H₅⁴⁺ as an irregular cluster: a lower bound from the local energy, built term by term

An electron moves around these fixed nuclei, with positions (x, y, z) in bohr:
  1: charge 1 at (−2.3, −2.2, 0.9)
  2: charge 1 at (0.7, 1.4, 0.9)
  3: charge 1 at (−3, 1.7, −0.4)
  4: charge 1 at (0.7, −0.8, −1.7)
  5: charge 1 at (3.9, −0.1, 0.4)
E is the ground-state energy. In atomic units, without the constant repulsion between the nuclei, H = −∇²/2 + V, where V is the sum over the nuclei of −(charge)/(distance from the nucleus). Write Δ for ∇².
A variational calculation with many Gaussians gives E ≈ −1.6340 (computed). The task is to prove a lower bound without a basis set.

Terms that are alike share a coefficient, and are written as sums:
  Σ is over all the nuclei
  Σ_A is over nucleus 1
  Σ_B is over nucleus 2
  Σ_C is over nucleus 3
  Σ_D is over nucleus 4
  Σ_F is over nucleus 5
  Σ_K is over the pair (2, 4), 3.4 apart
  Σ_L is over the pair (2, 5), 3.6 apart
  Σ_M is over the pair (4, 5), 3.9 apart
  Σ_N is over the pair (2, 3), 3.9 apart
  Σ_O is over the pair (1, 3), 4.2 apart
  Σ_P is over the pair (1, 4), 4.2 apart
Inside a sum, a is the electron's distance from the first nucleus and b from the second. So |∇a| = 1 and Δa = 2/a, and c = ∇a·∇b is the cosine of the angle between the directions to the two nuclei. Also r² = x² + y² + z².

The local energy of φ = exp(−S) is
  W = Hφ/φ = V + ΔS/2 − |∇S|²/2.
For any state ψ, integration by parts gives ⟨ψ|H − W|ψ⟩ = ∫|∇ψ − ψ∇φ/φ|²/2 ≥ 0, so E ≥ inf W (Barta's inequality). Here S must be finite inside the region. It may have cusps, but no kink across a surface, which would add a delta function to W. W is concave in the coefficients of S, so optimizing them is a convex problem with one constraint for each configuration, and only a few constraints are active. Adding a multiple of f to S changes W at the rate Δf/2 − ∇S·∇f. It can raise the best bound by at most its coefficient times the sum of these rates, weighted by the active constraints' Lagrange multipliers. Limits are for ε → 0⁺. Where W diverges, the constraint is that its leading coefficient is not negative, and the rates are those of that coefficient. The rates use the printed coefficients. Multipliers and optimized values are only computed. The multipliers add up to 1, apart from those where W diverges, and negligible ones are left out. “Proved” means that W ≥ the bound was verified for all configurations by interval arithmetic on boxes, with 1/r as a coordinate far away, and with each pole bounded through its coefficient. Proved bounds are rounded down, and the gaps and their percentages come from the bounds and E as printed.

Start with S = α Σ_A(a) + β Σ_B(a) + γ Σ_C(a) + δ Σ_D(a) + η Σ_F(a), a product of orbitals on all the nuclei. W's poles at the nuclei must not be negative, so α ≥ 1, β ≥ 1, γ ≥ 1, δ ≥ 1 and η ≥ 1. But far away all the ∇a are parallel, so |∇S|² tends to at least 25, and the best bound is only −25/2. S needs each cusp only near its own nucleus.

Each new term comes from a scan of simple ones, with additive constants sized from the variational calculation. Every candidate in turn is added, with all the coefficients roughly optimized, and one is picked by how close its bound comes to the computed E, with a penalty for a long formula. The other candidates shown are sampled afterwards, favouring those that gain, but leaving out any that beat it or nearly tie. Pairs of the candidates shown are tried too, though some may be skipped. A pair is kept only if it looks clearly better than those tried that include the term picked and have no tiny coefficient. The search also tries dropping a term that it added earlier, or changing any additive constant in it. These tries are reported only when they are adopted.

Round 1. About 390 candidates are tried for a term ζf, including these:
  f = x²/(5 + r²), Δf = 2/(5 + r²) − 14x²/(5 + r²)² + 8r²x²/(5 + r²)³.
  f = Σ_L(ln(5 + (a − b)²)), Δf = Σ_L(4(a − b)/(a(5 + (a − b)²)) − 4(a − b)/(b(5 + (a − b)²)) + 4(1 − c)/(5 + (a − b)²) + 8(a − b)²(c − 1)/(5 + (a − b)²)²).
  f = Σ_M(ln(a + b)), Δf = Σ_M(2/(a(a + b)) + 2/(b(a + b)) − 2(1 + c)/(a + b)²).
  f = ln(Σ(exp(−0.8a))), for which, with m for the sum, ∇m = Σ((−0.8 exp(−0.8a))∇a), Δm = Σ((0.64 − 1.6/a) exp(−0.8a)) and Δf = Δm/m − |∇m|²/m².
  f = Σ_P(a/(2 + b)), Δf = Σ_P(2/(a(2 + b)) − 2a/(b(2 + b)²) − 2c/(2 + b)² + 2a/(2 + b)³).
  f = Σ_O(1/(a² + b²)), Δf = Σ_O(−12/(a² + b²)² + 8a²/(a² + b²)³ + 8b²/(a² + b²)³ + 16abc/(a² + b²)³).
  f = Σ_O(ln(5 + ab)), Δf = Σ_O(2a/(b(5 + ab)) + 2b/(a(5 + ab)) + 2c/(5 + ab) − a²/(5 + ab)² − b²/(5 + ab)² − 2abc/(5 + ab)²).
With all the coefficients optimized again:
  f | best ζ | bound
  x²/(5 + r²) | no gain (meaning under about 1% of what is left to gain)
  Σ_L(ln(5 + (a − b)²)) | −1.5 | −7.27
  Σ_M(ln(a + b)) | 0.69 | −10.99
  ln(Σ(exp(−0.8a))) | −1.4 | −1.71
  Σ_P(a/(2 + b)) | −2.5 | −6.32
  Σ_O(1/(a² + b²)) | no gain
  Σ_O(ln(5 + ab)) | 2.7 | −7.34
Keep ln(Σ(exp(−0.8a))), so that S = α Σ_A(a) + β Σ_B(a) + γ Σ_C(a) + δ Σ_D(a) + η Σ_F(a) + ζ ln(Σ(exp(−0.8a))).
With ζ = −1.37, η = 0.02, δ = 0.1, γ = 0.02, β = 0.14 and α = 0.04, E ≥ −1.719 is proved, which leaves a gap of 0.085 to the computed E.
At the optimum, the active constraints are:
  (1) (−0.4, 0.2, −0.1), 1.9 from nucleus 2: multiplier 0.45
  (2) (1.05, 2.03, 1.2), 0.78 from nucleus 2: multiplier 0.27
  (3) (0.8, −0.4, 0.6), 1.8 from nucleus 2: multiplier 0.15
  (4) (0.87, −1.1, −2.16), 0.57 from nucleus 4: multiplier 0.13
  (5) (3.9 + ε, −0.1, 0.4), on nucleus 5: εW → η − 0.72ζ − 1 (to three digits), multiplier 0.061

Round 2. About 380 candidates are tried for a term κf, including these:
  f = ln(Σ_A(exp(−0.5a)) + 2 Σ_B(exp(−0.5a)) + Σ_C(exp(−0.5a)) + Σ_D(exp(−0.5a)) + Σ_F(exp(−0.5a))).
  f = √(5 + r²), Δf = 3/√(5 + r²) − r²/((5 + r²)√(5 + r²)).
  f = Σ_N((a − b)²/(a + b)²), Δf = Σ_N(4(a − b)/(a(a + b)²) − 4(a − b)/(b(a + b)²) + 4(1 − c)/(a + b)² − 4(a − b)²/(a(a + b)³) − 4(a − b)²/(b(a + b)³) + 12(1 + c)(a − b)²/(a + b)⁴).
  f = Σ_P(ab/(a + b)), Δf = Σ_P(2a/(b(a + b)) + 2b/(a(a + b)) + 2c/(a + b) − 2a(2 + c)/(a + b)² − 2b(2 + c)/(a + b)² + 4ab(1 + c)/(a + b)³).
  f = Σ_P(1/(2 + ab)), Δf = Σ_P(−2a/(b(2 + ab)²) − 2b/(a(2 + ab)²) − 2c/(2 + ab)² + 2a²/(2 + ab)³ + 2b²/(2 + ab)³ + 4abc/(2 + ab)³).
With all the coefficients optimized again:
  f | rates at (1), (2), (3), (4), (5) | weighted sum | best κ | bound
  ln(Σ_A(exp(−0.5a)) + 2 Σ_B(exp(−0.5a)) + Σ_C(exp(−0.5a)) + Σ_D(exp(−0.5a)) + Σ_F(exp(−0.5a))) | −0.055, 0.094, 0.0093, 0.078, −0.32 | −0.0074 | −1.5 | −1.707
  √(5 + r²) | 0.60, −0.61, 0.39, −0.64, 0 | 0.081 | 0.27 | −1.701
  Σ_N((a − b)²/(a + b)²) | 0.12, 0.16, 0.036, 0.023, 0 | 0.11 | no gain
  Σ_P(ab/(a + b)) | 0.11, −0.50, 0.065, 0.19, 0 | −0.051 | −0.069 | −1.714
  Σ_P(1/(2 + ab)) | −0.0099, 0.020, −0.00080, 0.14, 0 | 0.019 | no gain
Keep √(5 + r²), so that S = α Σ_A(a) + β Σ_B(a) + γ Σ_C(a) + δ Σ_D(a) + η Σ_F(a) + ζ ln(Σ(exp(−0.8a))) + κ√(5 + r²).
With κ = 0.3, ζ = −1.47, η = −0.03, δ = 0.002, γ = −0.045, β = 0.03 and α = −0.06, E ≥ −1.703 is proved, which leaves a gap of 0.069.
At the optimum, the active constraints are:
  (1) (−0.34, 1.49, 1.21), 1.1 from nucleus 2: multiplier 0.28
  (2) (1, −0.5, 0.7), 1.9 from nucleus 2: multiplier 0.28
  (3) (1.5, 1, −0.2), 1.4 from nucleus 2: multiplier 0.24
  (4) (1.04, 1.81, 1.2), 0.61 from nucleus 2: multiplier 0.1
  (5) (0.74, −1.07, −1.97), 0.38 from nucleus 4: multiplier 0.1

Round 3. About 380 candidates are tried for a term νf, including these:
  f = ln(Σ(a)), for which, with m for the sum, ∇m = Σ((1)∇a), Δm = Σ(2/a) and Δf = Δm/m − |∇m|²/m².
  f = Σ_B(ln(5 + a²)), Δf = Σ_B(6/(5 + a²) − 4a²/(5 + a²)²).
  f = Σ_L(1/(5 + ab)), Δf = Σ_L(−2a/(b(5 + ab)²) − 2b/(a(5 + ab)²) − 2c/(5 + ab)² + 2a²/(5 + ab)³ + 2b²/(5 + ab)³ + 4abc/(5 + ab)³).
  f = Σ_P(1/(a + b)), Δf = Σ_P(−2/(a(a + b)²) − 2/(b(a + b)²) + 4(1 + c)/(a + b)³).
  f = Σ_A(a²/(5 + a)), Δf = Σ_A(6/(5 + a) − 6a/(5 + a)² + 2a²/(5 + a)³).
With all the coefficients optimized again:
  f | rates at (1), (2), (3), (4), (5) | weighted sum | best ν | bound
  ln(Σ(a)) | −0.018, 0.037, 0.034, −0.12, −0.082 | −0.0067 | −1.4 | −1.691
  Σ_B(ln(5 + a²)) | 0.10, 0.028, 0.15, 0.25, −0.42 | 0.055 | 0.087 | −1.698
  Σ_L(1/(5 + ab)) | 0.029, 0.0037, −0.0036, 0.0049, 0.018 | 0.011 | 0.31 | −1.699
  Σ_P(1/(a + b)) | 0.0083, −0.0046, 0.0061, 0.025, −0.022 | 0.0028 | no gain
  Σ_A(a²/(5 + a)) | 0.26, 0.33, −0.21, −0.65, −0.16 | 0.034 | no gain
Keep ln(Σ(a)), so that S = α Σ_A(a) + β Σ_B(a) + γ Σ_C(a) + δ Σ_D(a) + η Σ_F(a) + ζ ln(Σ(exp(−0.8a))) + κ√(5 + r²) + ν ln(Σ(a)).
With ν = −1.4, κ = 0.4, ζ = −1.48, η = 0.03, δ = 0.074, γ = 0.01, β = 0.1 and α = 0, E ≥ −1.694 is proved, which leaves a gap of 0.060.

Round 4. About 380 candidates are tried for a term τf, including these:
  f = ln(Σ_A(exp(−0.5a)) + Σ_B(exp(−0.5a)) + Σ_C(exp(−0.5a)) + 2 Σ_D(exp(−0.5a)) + Σ_F(exp(−0.5a))).
  f = ln(Σ_A(exp(−a)) + 0.7 Σ_B(exp(−a)) + Σ_C(exp(−a)) + Σ_D(exp(−a)) + Σ_F(exp(−a))).
  f = x²y²/(5 + r²)², Δf = 2x²/(5 + r²)² + 2y²/(5 + r²)² − 44x²y²/(5 + r²)³ + 24r²x²y²/(5 + r²)⁴.
  f = Σ_L((a − b)²), Δf = Σ_L(12 − 4a/b − 4b/a − 4c).
  f = Σ_M(1/(a + b)), Δf = Σ_M(−2/(a(a + b)²) − 2/(b(a + b)²) + 4(1 + c)/(a + b)³).
  f = xyz/(5 + r²)², Δf = 24r²xyz/(5 + r²)⁴ − 36xyz/(5 + r²)³.
  f = xyz/(2 + r²)², Δf = 24r²xyz/(2 + r²)⁴ − 36xyz/(2 + r²)³.
With all the coefficients optimized again:
  f | best τ | bound
  ln(Σ_A(exp(−0.5a)) + Σ_B(exp(−0.5a)) + Σ_C(exp(−0.5a)) + 2 Σ_D(exp(−0.5a)) + Σ_F(exp(−0.5a))) | −0.70 | −1.687
  ln(Σ_A(exp(−a)) + 0.7 Σ_B(exp(−a)) + Σ_C(exp(−a)) + Σ_D(exp(−a)) + Σ_F(exp(−a))) | 0.41 | −1.682
  x²y²/(5 + r²)² | no gain
  Σ_L((a − b)²) | 0.0020 | −1.690
  Σ_M(1/(a + b)) | −0.17 | −1.690
  xyz/(5 + r²)² | 0.21 | −1.691
  xyz/(2 + r²)² | 0.059 | −1.690
Keep ln(Σ_A(exp(−a)) + 0.7 Σ_B(exp(−a)) + Σ_C(exp(−a)) + Σ_D(exp(−a)) + Σ_F(exp(−a))), so that S = α Σ_A(a) + β Σ_B(a) + γ Σ_C(a) + δ Σ_D(a) + η Σ_F(a) + ζ ln(Σ(exp(−0.8a))) + κ√(5 + r²) + ν ln(Σ(a)) + τ ln(Σ_A(exp(−a)) + 0.7 Σ_B(exp(−a)) + Σ_C(exp(−a)) + Σ_D(exp(−a)) + Σ_F(exp(−a))).
With τ = 0.4, ν = −1.6, κ = 0.4, ζ = −2.04, η = 0.01, δ = 0.08, γ = 0, β = 0.107 and α = 0.003, E ≥ −1.683 is proved, which leaves a gap of 0.049.
At the optimum, the active constraints are:
  (1) (−0.5, −0.7, −1.2), 1.3 from nucleus 4: multiplier 0.442
  (2) (1.25, 1.87, 1.29), 0.82 from nucleus 2: multiplier 0.33
  (3) (1.3, −0.3, −0.4), 1.5 from nucleus 4: multiplier 0.22
  (4) (3, −10, −25), 25 from nucleus 4: multiplier 0.008
  (5) (0.7 + ε, −0.8, −1.7), on nucleus 4: εW → δ − 0.685ζ + 0.0619ν − 0.936τ − 1 (to three digits), multiplier 0.11

Round 5. About 370 candidates are tried for a term ξf, including these:
  f = Σ_N(b/(0.5 + a)), Δf = Σ_N(2/(b(0.5 + a)) − 2b/(a(0.5 + a)²) − 2c/(0.5 + a)² + 2b/(0.5 + a)³).
  f = ln(Σ_A(exp(−a)) + Σ_B(exp(−a)) + Σ_C(exp(−a)) + 2 Σ_D(exp(−a)) + Σ_F(exp(−a))).
  f = Σ_N(b/(5 + a)), Δf = Σ_N(2/(b(5 + a)) − 2b/(a(5 + a)²) − 2c/(5 + a)² + 2b/(5 + a)³).
  f = Σ_O((a − b)⁴), Δf = Σ_O(8(a − b)³/a − 8(a − b)³/b + 24(1 − c)(a − b)²).
  f = Σ_C(ln(2 + a)), Δf = Σ_C(2/(a(2 + a)) − 1/(2 + a)²).
  f = Σ_K(ln(5 + ab)), Δf = Σ_K(2a/(b(5 + ab)) + 2b/(a(5 + ab)) + 2c/(5 + ab) − a²/(5 + ab)² − b²/(5 + ab)² − 2abc/(5 + ab)²).
One more from the sample is left out, because its weighted sum of rates is unreliable.
With all the coefficients optimized again:
  f | rates at (1), (2), (3), (4), (5) | weighted sum | best ξ | bound
  Σ_N(b/(0.5 + a)) | 0.24, 1.0, −0.10, −0.0016, 0 | 0.41 | 0.0012 | −1.681
  ln(Σ_A(exp(−a)) + Σ_B(exp(−a)) + Σ_C(exp(−a)) + 2 Σ_D(exp(−a)) + Σ_F(exp(−a))) | −0.015, 0.16, −0.093, 1.7, −0.96 | −0.066 | −0.45 | −1.670
  Σ_N(b/(5 + a)) | 0.082, −0.12, −0.046, −0.0082, 0 | −0.014 | no gain
  Σ_O((a − b)⁴) | 1.5, 2.3, 1.0, 0.015, 0 | 1.6 | no gain
  Σ_C(ln(2 + a)) | 0.0950, −0.118, −0.0294, −0.0580, 0 | −0.0039 | no gain
  Σ_K(ln(5 + ab)) | −0.0093, −0.16, 0.088, −0.13, 0.68 | 0.036 | 0.046 | −1.681
Keep ln(Σ_A(exp(−a)) + Σ_B(exp(−a)) + Σ_C(exp(−a)) + 2 Σ_D(exp(−a)) + Σ_F(exp(−a))), so that S = α Σ_A(a) + β Σ_B(a) + γ Σ_C(a) + δ Σ_D(a) + η Σ_F(a) + ζ ln(Σ(exp(−0.8a))) + κ√(5 + r²) + ν ln(Σ(a)) + τ ln(Σ_A(exp(−a)) + 0.7 Σ_B(exp(−a)) + Σ_C(exp(−a)) + Σ_D(exp(−a)) + Σ_F(exp(−a))) + ξ ln(Σ_A(exp(−a)) + Σ_B(exp(−a)) + Σ_C(exp(−a)) + 2 Σ_D(exp(−a)) + Σ_F(exp(−a))).
With ξ = −0.5, τ = 1.35, ν = −1.5, κ = 0.4, ζ = −2.7, η = 0.02, δ = 0.033, γ = 0.007, β = 0.046 and α = −0.004, E ≥ −1.672 is proved, which leaves a gap of 0.038.

So far, S = −0.004 Σ_A(a) + 0.046 Σ_B(a) + 0.007 Σ_C(a) + 0.033 Σ_D(a) + 0.02 Σ_F(a) − 2.7 ln(Σ(exp(−0.8a))) + 0.4√(5 + r²) − 1.5 ln(Σ(a)) + 1.35 ln(Σ_A(exp(−a)) + 0.7 Σ_B(exp(−a)) + Σ_C(exp(−a)) + Σ_D(exp(−a)) + Σ_F(exp(−a))) − 0.5 ln(Σ_A(exp(−a)) + Σ_B(exp(−a)) + Σ_C(exp(−a)) + 2 Σ_D(exp(−a)) + Σ_F(exp(−a)))
gives E ≥ −1.672. The gap is 2.3% of the binding energy, −E.

The search went further. Those steps are left out, as each gained little or was not proved, but they did lead to a better bound. The best one proved is E ≥ −1.668, which leaves a gap of 0.034, and comes from
  S = −0.023 Σ_A(a) + 0.023 Σ_B(a) + 0.004 Σ_C(a) + 0.017 Σ_D(a) + 0.014 Σ_F(a) − 2.66 ln(Σ(exp(−0.8a))) + 0.45√(5 + r²) − 1.5 ln(Σ(a)) + 1.4 ln(Σ_A(exp(−a)) + 0.7 Σ_B(exp(−a)) + Σ_C(exp(−a)) + Σ_D(exp(−a)) + Σ_F(exp(−a))) − 0.6 ln(Σ_A(exp(−a)) + Σ_B(exp(−a)) + Σ_C(exp(−a)) + 2 Σ_D(exp(−a)) + Σ_F(exp(−a))) − 0.3x²/(5 + r²)².